Temple and Schur bounds for Cu₃Ni as a square

Sites 1, 2, 3 are Cu²⁺ (s = 1/2); site 4 is Ni²⁺ (s = 1). H = Σ J Sᵢ·Sⱼ over 4 bonds (model values, cm⁻¹):
J = 50 on 1–4
J = 36 on 3–4
J = −11 on 1–2
J = −10 on 2–3
Bound E(S), the lowest energy of total spin S, and find the ground state's spin.

Bounds are rounded outwards (lower ones down, upper ones up), and the squared elements w and the terms of Schur's sum are rounded up. Errors and differences come from the printed numbers.

With S(…) summing spins, H is H₀ = 36 S(1,3)·S₄ − 10 S(1,3,4)·S₂ plus V = −S₁·S₂ + 14 S₁·S₄ + 10 S₂·S₄. If S(1,3) and S(1,3,4) have spins a and b, H₀ has Kambe's levels ε = −18 a(a+1) + 23 b(b+1) − 5 S(S+1) − 32.25. Piece by piece,
  10 S₄·S(1,2) ≥ −10×1×(1 + 1) = −20
  −S₁·S₂ ≥ −(1/2)×(1/2) = −0.25
  4 S₁·S₄ ≥ −4×(1/2)×(1 + 1) = −4
Pairs in several pieces get their full J: 10 + 4 = 14 on 1–4. So V ≥ −20 − 0.25 − 4 = −24.25.

By Weyl, a sector's nth level is at least its nth ε − 24.25; ρ is this bound for n = 2. Its first Kambe state has ⟨H⟩ = η ≥ E, where each bond of V adds J × projection factors × the dot product of the groups it joins. V's squared elements w to other states follow from 6j symbols, and only nonzero ones are listed. Temple gives E ≥ η − Σw/(ρ − η) if η < ρ. The Schur complement gives E ≥ L if L < ρ and Σ w/(ε − 24.25 − L) ≤ η − L.

S = 1/2, 3 multiplets: (a, b) = (1, 0) at ε = −72, (1, 1) at −26, (0, 1) at 10.
  η = −72 + 0 + 14×(1/2)×(−2) + 0 = −86, and ρ = −50.25.
  To (1, 1) at −26: w = (−1 − 2×10)²×1/8 = 55.125
  To (0, 1) at 10: w = 1/16 = 0.0625
  Temple: E ≥ −86 − 55.1875/35.75 ≥ −87.55.
  Schur: L = −87.49 works, as 55.125/37.24 + 0.0625/73.24 ≤ 1.4803 + 0.0009 = 1.4812 ≤ 1.49.

S = 3/2, 3 multiplets: (a, b) = (1, 1) at ε = −41, (0, 1) at −5, (1, 2) at 51.
  η = −41 − 1×(1/4)×(1/2) + 14×(1/2)×(−1) + 10×(1/2)×(1/2) = −45.625, and ρ = −29.25.
  To (0, 1) at −5: w = (−1 + 4×14)²×1/32 < 94.54
  To (1, 2) at 51: w = (−1 − 2×10)²×5/64 < 34.46
  Temple: E ≥ −45.625 − 129/16.375 ≥ −53.51.
  Schur: L = −50.52 works, as 94.54/21.27 + 34.46/77.27 ≤ 4.445 + 0.446 = 4.891 ≤ 4.895.

Diagonalization certifies −87.1359 ≤ E(1/2) ≤ −87.1358. Errors from that upper end, relative to η − E ≈ −86 + 87.1358 = 1.1358, with Schur and Ritz keeping the lowest Kambe states exactly:
  Weyl: ≥ −96.25 (802%)
  Temple: ≥ −87.55 (36%)
  1 state: ≥ −87.49 (31%), ≤ −86 (100%)
  2 states: ≥ −87.1397 (0.34%), ≤ −87.116 (1.7%)
Second-order perturbation theory, −86 − 55.125/46 − 0.0625/82 ≈ −87.199, is too low by 5.6% of η − E.

For other spins Weyl gives E(5/2) ≥ 1.75 from (1, 2). So S = 1/2 is lowest, by between −50.52 + 87.1358 = 36.6158 and −45.625 + 87.1359 = 41.5109 cm⁻¹.